Binary alloy on the square lattice, with V₁, V₃, V₄ and V₅

The infinite square lattice consists of the integer points (x, y), with metric R² = x² + y². Each site has an occupation n = 0 or 1, and H = Σ V nᵢnⱼ, counting each pair once, with couplings labelled by symmetry class. A solute atom has n = 1, and a host atom n = 0.

class | R² | example | pairs per site
1 | 1 | (0,0) to (1,0) | 2
3 | 4 | (0,0) to (2,0) | 2
4 | 5 | (0,0) to (2,1) | 4
5 | 8 | (0,0) to (2,2) | 2

Bound the least energy per site E₀ at each concentration θ from 0 to 1/2, for (V₁, V₃, V₄, V₅) = (3, 2, −2, 1), (8, 5, 4, 1), (20, −1, −4, 2), (8, 4, 1, 2) and (20, 2, −4, 3).

With spatial averages θ = ⟨n⟩ and P = ⟨nᵢnⱼ⟩, the energy per site is E = 2V₁P₁ + 2V₃P₃ + 4V₄P₄ + 2V₅P₅. An inequality that holds in every state of a small cluster can be averaged over all the cluster's symmetry images. That makes it a linear constraint on these moments in any configuration, periodic or not. Below, a, b, c, … are the values on a cluster's sites, in order, and brackets give the classes of their pairs. Coexisting domains of two structures attain the chord between their points (θ, E). Kanamori's method proves a chord to be E₀ by writing E minus the chord as a sum of nonnegative terms.

For (3, 2, −2, 1), E = 6P₁ + 4P₃ − 8P₄ + 2P₅. A search of periodic cells suggests these structures, with moments (θ, P₁, P₃, P₄, P₅):
I: the pure host; (0, 0, 0, 0, 0); E = 0
II: solute atoms only where 2x − y ≡ 0, 3 mod 8 (8-site cell); (1/4, 0, 0, 1/8, 0); E = −1
III: solute atoms only where 2x + y ≡ 0, 1 mod 4 (4-site cell); (1/2, 1/8, 1/4, 3/8, 0); E = −5/4

On the triangle a (0,0), b (2,0), c (1,2) [ab in class 3; ac, bc in 4], the integer N = a+b−c has ⟨N⟩ = θ and ⟨N²⟩ = 3θ + 2P₃ − 4P₄, so N(N−1) ≥ 0 gives L₁ = θ + P₃ − 2P₄ ≥ 0.
Chord I–II is exact, as E + 4θ = 4L₁ + 6P₁ + 2P₅ ≥ 0.
On the 4-site cluster a (−1,−1), b (0,0), c (1,0), d (0,1) [bc, bd in 1; ab, cd in a further class 2, with R² = 2; ac, ad in 4], N = b+c+d−a has ⟨N⟩ = 2θ and ⟨N²⟩ = 4θ + 4P₁ − 4P₄, so N(N−1) ≥ 0 gives L₂ = θ + 2P₁ − 2P₄ ≥ 0.
On the square a (0,0), b (2,0), c (0,2), d (2,2) [ab, ac, bd, cd in 3; ad, bc in 5], N = a+b+c+d has ⟨N⟩ = 4θ and ⟨N²⟩ = 4θ + 8P₃ + 4P₅, so (N−1)(N−2) ≥ 0 gives L₃ = 1 − 4θ + 4P₃ + 2P₅ ≥ 0.
Chord II–III is exact, as E − (−θ − 3/4) = L₁ + 3L₂ + (3/4)L₃ + (1/2)P₅ ≥ 0.

The formation energies E − 4θ are −2 (II) and −13/4 (III). A linear program at fixed θ also bounds E₀, starting from the range that the one-site moment leaves each term alone (Fréchet's inequalities). The table gives its bound at the θ of II and III as larger clusters are admitted, and the worst gap there, relative to the 9/4 by which III beats a random arrangement with the same θ, which has E = 1.

θ | 1/4 | 1/2 | gap
each term alone (Fréchet) | −2 | −4 | 122%
plus L on ≤ 3 sites | −1 | −2 | 33%
plus L on ≤ 4 sites | −1 | −5/4 | 0

For (8, 5, 4, 1), E = 16P₁ + 10P₃ + 16P₄ + 2P₅. The candidates are:
I: θ = 0, E = 0
IV: solute atoms only where 4x − y ≡ 0, 3 mod 14 (14-site cell); (1/7, 0, 0, 0, 0); E = 0
V: solute atoms only where x − y ≡ 0 mod 5 (5-site cell); (1/5, 0, 0, 0, 1/10); E = 1/5
VI: solute atoms only where x − y ≡ 0 mod 4 (4-site cell); (1/4, 0, 0, 0, 1/4); E = 1/2
VII: solute atoms only at (0,0), (2,0), (3,1), (0,2), (1,3), (3,3), with periods (4,0), (0,4) (16-site 4×4 cell); (3/8, 0, 1/4, 0, 1/4); E = 3
VIII: solute atoms only where x + y ≡ 0 mod 2 (2-site √2×√2 cell); (1/2, 0, 1/2, 0, 1/2); E = 6

Chord I–IV is exact, as E = 16P₁ + 10P₃ + 16P₄ + 2P₅ ≥ 0.
On a (0,0), b (1,0), c (2,0), d (0,1), e (1,1), f (2,1), g (0,2), k (1,2), l (2,2), add these lines, whose means follow the arrows:
  e − (a + b + c + d + f + g + k + l) → −7θ
  ab + ad + bc + cf + dg + fl + gk + kl → 8P₁
  2(ac + ag + cl + gl) + bk + df → 10P₃
  af + ak + bg + bl + cd + ck + dl + fg → 8P₄
  2(al + cg) → 4P₅
  bd + bf + dk + fk − (ae + ce + eg + el) → 0, in class 2
Over 2⁹ states the least sum is −1, so L₄ = 1 − 7θ + 8P₁ + 10P₃ + 8P₄ + 4P₅ ≥ 0.
Chord IV–V is exact, as E − ((7/2)θ − 1/2) = (1/2)L₄ + 12P₁ + 5P₃ + 12P₄ ≥ 0.
On a (0,0), b (2,0), c (0,1), d (2,1), e (0,2), f (2,2) [ac, bd, ce, df in 1; ab, ae, bf, cd, ef in 3; ad, bc, cf, de in 4; af, be in 5], N = a+b+c+d+e+f has ⟨N⟩ = 6θ and ⟨N²⟩ = 6θ + 8P₁ + 10P₃ + 8P₄ + 4P₅, so (N−1)(N−2) ≥ 0 gives L₅ = 1 − 6θ + 4P₁ + 5P₃ + 4P₄ + 2P₅ ≥ 0.
Chord V–VI is exact, as E − (6θ − 1) = L₅ + 12P₁ + 5P₃ + 12P₄ ≥ 0.
On a (−1,0), b (0,0), c (1,0), d (0,2) [ab, bc in 1; ac, bd in 3; ad, cd in 4], N = a+b+c+d has ⟨N⟩ = 4θ and ⟨N²⟩ = 4θ + 4P₁ + 4P₃ + 4P₄, so (N−1)(N−2) ≥ 0 gives L₆ = 1 − 4θ + 2P₁ + 2P₃ + 2P₄ ≥ 0.
On a (0,0), b (2,0), c (0,1), d (2,1), e (0,2), f (2,2), add:
  −2(a + b + e + f) − 3(c + d) → −14θ
  2(ac + bd + ce + df) → 8P₁
  3cd + ab + ae + bf + ef → 7P₃
  2(ad + bc + cf + de) → 8P₄
  af + be → 2P₅
Over 2⁶ states the least sum is −3, so L₇ = 3 − 14θ + 8P₁ + 7P₃ + 8P₄ + 2P₅ ≥ 0.
Chord VI–VII is exact, as E − (20θ − 9/2) = (3/2)L₆ + L₇ + 5P₁ + 5P₄ ≥ 0.
On the parallelogram a (0,−1), b (0,0), c (2,0), d (2,1) [ab, cd in 1; bc in 3; ac, bd in 4; ad in 5], N = a+b+c+d has ⟨N⟩ = 4θ and ⟨N²⟩ = 4θ + 4P₁ + 2P₃ + 4P₄ + 2P₅, so (N−1)(N−2) ≥ 0 gives L₈ = 1 − 4θ + 2P₁ + P₃ + 2P₄ + P₅ ≥ 0.
Chord VII–VIII is exact, as E − (24θ − 6) = 4L₆ + 2L₈ + 4P₁ + 4P₄ ≥ 0.
The formation energies E − 44θ are −44/7 (IV), −43/5 (V), −21/2 (VI), −27/2 (VII) and −16 (VIII). At θ = 1/2 the linear program's bound, with Fréchet's inequalities always kept, drops from 6 to 17/3 without L₆ and 11/2 without L₈. No other single L matters there.

For (20, −1, −4, 2), E = 40P₁ − 2P₃ − 16P₄ + 4P₅. The candidates are:
I: θ = 0, E = 0
IX: solute atoms only where 2x + y ≡ 0 mod 4 (4-site cell); (1/4, 0, 1/8, 1/8, 0); E = −9/4
X: solute atoms only where 2x − y ≡ 0, 3 mod 7 (7-site cell); (2/7, 0, 1/14, 1/7, 0); E = −17/7
XI: solute atoms only where 3x + 2y ≡ 0, 1, 5, 6 mod 12 (12-site cell); (1/3, 0, 1/8, 1/8, 0); E = −9/4
III: θ = 1/2, E = −3/2

On (0,0), (2,0), (0,1) [ac in 1; ab in 3; bc in 4], (a−b+c)(a−b+c−1) ≥ 0 gives L₉ = θ + P₁ − P₃ − P₄ ≥ 0.
Chord I–IX is exact, as E + 9θ = 7L₂ + 2L₉ + 24P₁ + 4P₅ ≥ 0.
On a (0,0), b (1,0), c (2,0), d (0,1), e (1,1), f (2,1), g (0,2), add:
  2g + f − (b + c + e) → 0
  3(be + ef) + 2(ab + ad + dg) + bc + cf → 14P₁
  −2df → −2P₃
  −2(af + bg + fg) → −6P₄
  bf + ce − 2eg → 0, in class 2
Over 2⁷ states the least sum is −1, so L₁₀ = 1 + 14P₁ − 2P₃ − 6P₄ ≥ 0.
Chord IX–X is exact, as E − (−5θ − 1) = 5L₂ + L₁₀ + 16P₁ + 4P₅ ≥ 0.
On the sites of L₄, add:
  −(a + c + g + l) − 2e → −6θ
  4(be + de + ef + ek) + 3(ab + ad + bc + cf + dg + fl + gk + kl) → 40P₁
  2(ac + ag + cl + gl) − 4(bk + df) → 0, in class 3
  −2(af + ak + bg + bl + cd + ck + dl + fg) → −16P₄
  2(al + cg) → 4P₅
  bd + bf + dk + fk − (ae + ce + eg + el) → 0, in class 2
Over 2⁹ states the least sum is −4, so L₁₁ = 2 − 3θ + 20P₁ − 8P₄ + 2P₅ ≥ 0.
Chord X–XI is exact, as E − ((15/4)θ − 7/2) = L₁₀ + (5/4)L₁₁ + P₁ + (3/2)P₅ ≥ 0.
On a (0,0), b (1,0), c (0,1), d (1,1), e (2,2), add:
  −(a + b + c) → −3θ
  ab + ac + bd + cd → 4P₁
  ae → P₅
  bc − de → 0, in class 2
Over 2⁵ states the least sum is −1, so L₁₂ = 1 − 3θ + 4P₁ + P₅ ≥ 0.
Chord XI–III is exact, as E − ((9/2)θ − 15/4) = L₁₀ + (5/4)L₁₁ + (1/4)L₁₂ + (5/4)P₅ ≥ 0.
The formation energies E − 26θ are −35/4 (IX), −69/7 (X), −131/12 (XI) and −29/2 (III). At θ = 1/2 the linear program's bound drops from −3/2 to −13/8 without L₁₀ and −20/13 without L₁₂. No other single L matters there.

For (8, 4, 1, 2), E = 16P₁ + 8P₃ + 4P₄ + 4P₅. The candidates are:
I: θ = 0, E = 0
IV: θ = 1/7, E = 0
XII: solute atoms only at (0,0), (3,0), (2,1), (1,3), with periods (4,−2), (2,4) (20-site 2√5×2√5 cell); (1/5, 0, 0, 1/20, 0); E = 1/5
II: θ = 1/4, E = 1/2
XIII: solute atoms only where x − y ≡ 0 mod 3 (3-site cell); (1/3, 0, 0, 1/6, 1/6); E = 4/3
XIV: solute atoms only where x − y ≡ 0, 2 mod 5 (5-site cell); (2/5, 0, 1/5, 1/10, 1/5); E = 14/5
XV: solute atoms only where 3x − y ≡ 0, 2, 4, 6 mod 9 (9-site cell); (4/9, 1/18, 2/9, 7/36, 1/9); E = 35/9
III: θ = 1/2, E = 11/2

Chord I–IV is exact, as E = 16P₁ + 8P₃ + 4P₄ + 4P₅ ≥ 0.
Chord IV–XII is exact, as E − ((7/2)θ − 1/2) = (1/2)L₄ + 12P₁ + 3P₃ + 2P₅ ≥ 0.
Chord XII–II is exact, as E − (6θ − 1) = L₅ + 12P₁ + 3P₃ + 2P₅ ≥ 0.
On a (0,0), b (1,0), c (2,0), d (0,2), e (2,2) [ab, bc in 1; ac, ad, ce, de in 3; bd, be in 4; ae, cd in 5], N = a+b+c+d+e has ⟨N⟩ = 5θ and ⟨N²⟩ = 5θ + 4P₁ + 8P₃ + 4P₄ + 4P₅, so (N−1)(N−2) ≥ 0 gives L₁₃ = 1 − 5θ + 2P₁ + 4P₃ + 2P₄ + 2P₅ ≥ 0.
Chord II–XIII is exact, as E − (10θ − 2) = 2L₁₃ + 12P₁ ≥ 0.
On the sites of L₅, N = a+b+c+d+e+f has ⟨N⟩ = 6θ and ⟨N²⟩ = 6θ + 8P₁ + 10P₃ + 8P₄ + 4P₅, so (N−2)(N−3) ≥ 0 gives L₁₄ = 3 − 12θ + 4P₁ + 5P₃ + 4P₄ + 2P₅ ≥ 0.
On a (0,0), b (1,0), c (2,0), d (0,1), e (1,1), f (2,1), g (0,2), k (2,2), add:
  −(d + f + g + k) − 2(a + b + c) → −10θ
  2(ad + be + cf) + ab + bc + de + dg + ef + fk → 12P₁
  ac + ag + ck + gk − df → 3P₃
  ak + cg → 2P₅
  bd + bf − (eg + ek) → 0, in class 2
Over 2⁸ states the least sum is −3, so L₁₅ = 3 − 10θ + 12P₁ + 3P₃ + 2P₅ ≥ 0.
Chord XIII–XIV is exact, as E − (22θ − 6) = L₁₄ + L₁₅ ≥ 0.
On (0,0), (1,0), (2,0) [ab, bc in 1; ac in 3], (a+b+c−1)(a+b+c−2) ≥ 0 gives L₁₆ = 1 − 3θ + 2P₁ + P₃ ≥ 0.
On the sites of L₁₅, add:
  −(b + e) − 2(a + c + d + f + g + k) → −14θ
  ab + ad + bc + be + cf + de + dg + ef + fk → 9P₁
  ac + ag + ck + df + gk → 5P₃
  dk + fg → 2P₄
  ak + cg → 2P₅
Over 2⁸ states the least sum is −4, so L₁₇ = 4 − 14θ + 9P₁ + 5P₃ + 2P₄ + 2P₅ ≥ 0.
Chord XIV–XV is exact, as E − ((49/2)θ − 7) = L₁₂ + (1/2)L₁₄ + (1/2)L₁₆ + L₁₇ ≥ 0.
On a (−1,0), b (0,0), c (1,0), d (2,0), e (−1,1), f (0,1), g (1,1), k (2,1), l (−1,2), m (0,2), o (1,2), p (2,2), add:
  −(e + k) − 3(a + d + f + g + l + p) − 5(b + c + m + o) → −40θ
  2(bf + cg + fm + go) + ab + ae + bc + cd + dk + ef + el + gk + kp + lm + mo + op → 20P₁
  2(bm + co) + ac + al + bd + dp + lo + mp → 10P₃
  2(bo + cm) + ag + df + fp + gl → 8P₄
  2(ao + bp + cl + dm) → 8P₅
Over 2¹² states the least sum is −12, so L₁₈ = 6 − 20θ + 10P₁ + 5P₃ + 4P₄ + 4P₅ ≥ 0.
Chord XV–III is exact, as E − (29θ − 9) = 3L₁₆ + L₁₈ ≥ 0.
The formation energies E − 32θ are −32/7 (IV), −31/5 (XII), −15/2 (II), −28/3 (XIII), −10 (XIV), −31/3 (XV) and −21/2 (III). At θ = 1/2 the linear program's bound drops from 11/2 to 152/29 without L₁₆ and 21/4 without L₁₈. No other single L matters there.

For (20, 2, −4, 3), E = 40P₁ + 4P₃ − 16P₄ + 6P₅. The candidates are:
I: θ = 0, E = 0
II: θ = 1/4, E = −2
X: θ = 2/7, E = −2
XIII: θ = 1/3, E = −5/3
III: θ = 1/2, E = 0

Chord I–II is exact, as E + 8θ = 4L₁ + 4L₂ + 32P₁ + 6P₅ ≥ 0.
On the sites of L₄, add:
  −3(a + c + g + l) → −12θ
  4(ab + ad + bc + cf + dg + fl + gk + kl) + 2(be + de + ef + ek) → 40P₁
  4(ac + ag + cl + gl) − 4(bk + df) → 8P₃
  −(af + ak + bg + bl + cd + ck + dl + fg) → −8P₄
  4(al + cg) → 8P₅
  bd + bf + dk + fk − (ae + ce + eg + el) → 0, in class 2
Over 2⁹ states the least sum is −4, so L₁₉ = 1 − 3θ + 10P₁ + 2P₃ − 2P₄ + 2P₅ ≥ 0.
Chord II–X is exact, as E + 2 = 6L₂ + 2L₁₉ + 8P₁ + 2P₅ ≥ 0.
On the sites of L₁₈, add:
  −2(b + c + f + g + m + o) − 4(a + d + e + k + l + p) → −36θ
  10fg + 9(bc + mo) + 8(ab + cd + lm + op) + 6(ae + bf + cg + dk + el + fm + go + kp) + 4(ef + gk) → 116P₁
  6(ac + al + bd + dp + lo + mp) − 2(eg + fk) − 6(bm + co) → 20P₃
  −2(ag + df + fp + gl) − 4(am + bl + cp + do) − 6(bo + cm) → −36P₄
  6(ao + bp + cl + dm) → 24P₅
  2(be + ck + em + ko) − 2(af + dg + fl + gp) → 0, in class 2
Over 2¹² states the least sum is −14, so L₂₀ = 7 − 18θ + 58P₁ + 10P₃ − 18P₄ + 12P₅ ≥ 0.
Chord X–XIII is exact, as E − (7θ − 4) = 2L₂ + (1/2)L₁₀ + (1/2)L₂₀ ≥ 0.
Chord XIII–III is exact, as E − (10θ − 5) = L₃ + 2L₁₁ ≥ 0.
The formation energies E − 34θ are −21/2 (II), −82/7 (X), −13 (XIII) and −17 (III).

The searches whose results were kept took 1 s.